Temple and Schur bounds for Mn₄Cu as a 5-site fragment of the triangular lattice

Sites 1, 2, 3, 4 are Mn²⁺ (s = 5/2); site 5 is Cu²⁺ (s = 1/2). H = Σ J Sᵢ·Sⱼ over 6 bonds (model values, cm⁻¹):
J = 30 on 3–5
J = 26 on 4–5
J = 2 on 1–2, 2–3, 2–4, 3–4
Bound E(S), the lowest energy of total spin S, and find the ground state's spin.

Bounds are rounded outwards (lower ones down, upper ones up), and the squared elements w and the terms of Schur's sum are rounded up. Errors and differences come from the printed numbers.

With S(…) summing spins, H is H₀ = 2 S₃·S₄ + 26 S(3,4)·S₅ + 2 S(1,3,4,5)·S₂ plus V = −2 S₂·S₅ + 4 S₃·S₅. If S(3,4), S(3,4,5) and S(1,3,4,5) have spins a, b and c, H₀ has Kambe's levels ε = −12 a(a+1) + 13 b(b+1) − c(c+1) + S(S+1) − 36. Piece by piece,
  −2 S₂·S₅ ≥ −2×(5/2)×(1/2) = −2.5
  4 S₃·S₅ ≥ −4×(1/2)×(5/2 + 1) = −7
So V ≥ −2.5 − 7 = −9.5.

By Weyl, a sector's nth level is at least its nth ε − 9.5; ρ is this bound for n = 2. Its first Kambe state has ⟨H⟩ = η ≥ E, where each bond of V adds J × projection factors × the dot product of the groups it joins. V's squared elements w to other states follow from 6j symbols, and only nonzero ones are listed. Temple gives E ≥ η − Σw/(ρ − η) if η < ρ. The Schur complement gives E ≥ L if L < ρ and Σ w/(ε − 9.5 − L) ≤ η − L.

S = 9/2, 45 multiplets: (a, b, c) = (5, 9/2, 7) at ε = −105.5, (5, 9/2, 6) at −91.5, (4, 7/2, 6) at −88.5, (5, 9/2, 5) at −79.5, …
  η = −105.5 − 2×(−9/154)×(−20) + 4×(1/2)×(−3), between −113.83767 and −113.83766, and ρ = −101.
  To (5, 9/2, 6) at −91.5: w = 2²×30375/1233232 < 0.09853
  To (4, 9/2, 7) at 14.5: w = 4²×11/16 = 11
  To (5, 11/2, 7) at 37.5: w = 2²×1250/5929 < 0.8434
  To (5, 11/2, 6) at 51.5: w = 2²×225/154154 < 0.005839
  Temple: E ≥ −113.83767 − 11.947769/12.83766 ≥ −114.7684.
  Schur: L = −113.9438 works, as 0.09853/12.9438 + 11/118.9438 + 0.8434/141.9438 + 0.005839/155.9438 ≤ 0.00762 + 0.09249 + 0.00595 + 0.00004 = 0.1061 ≤ 0.10613.

S = 7/2, 48 multiplets: (a, b, c) = (5, 9/2, 6) at ε = −100.5, (4, 7/2, 6) at −97.5, (5, 9/2, 5) at −88.5, (4, 7/2, 5) at −85.5, …
  η = −100.5 − 2×(−29/462)×(−35/2) + 4×(1/2)×(−3) = −3587/33, between −108.69697 and −108.696969, and ρ = −107.
  To (5, 9/2, 5) at −88.5: w = 2²×490/11979 < 0.16362
  To (4, 9/2, 6) at 19.5: w = 4²×11/16 = 11
  To (5, 11/2, 6) at 42.5: w = 2²×375/968 < 1.5496
  To (5, 11/2, 5) at 54.5: w = 2²×35/10648 < 0.013149
  Temple: E ≥ −108.69697 − 12.726369/1.696969 ≥ −116.1965, worse than Weyl's −110.
  Schur: L = −108.8157 works, as 0.16362/10.8157 + 11/118.8157 + 1.5496/141.8157 + 0.013149/153.8157 ≤ 0.015129 + 0.092581 + 0.010927 + 0.000086 = 0.118723 ≤ 0.11873.

Diagonalization certifies −113.93070 ≤ E(9/2) ≤ −113.93069. Errors from that upper end, relative to η − E ≈ −113.83766 + 113.93069 = 0.09303, with Schur and Ritz keeping the lowest Kambe states exactly:
  Weyl: ≥ −115 (1149%)
  Temple: ≥ −114.7684 (900%)
  1 state: ≥ −113.9438 (14%), ≤ −113.83766 (100%)
  2 states: ≥ −113.9424 (13%), ≤ −113.8443 (93%)
  3 states: ≥ −113.9426 (13%), ≤ −113.8443 (93%)
  5 to 16 states: ≥ −113.9426 (13%), ≤ −113.8443 (93%)
Schur's bound holds at every size, but need not rise with it.
Second-order perturbation theory, −113.83766 − 0.09853/14 − 11/120 − 0.8434/143 − 0.005839/157 ≈ −113.9423, is too low by 12% of η − E.

For other spins Weyl gives E(5/2) ≥ −105 from (5, 9/2, 5), E(11/2) ≥ −104 from (5, 9/2, 7), E(3/2) ≥ −100 from (5, 9/2, 4), and no less for the rest. So S = 9/2 is lowest, by between −108.8157 + 113.93069 = 5.11499 and −108.696969 + 113.9307 = 5.233731 cm⁻¹.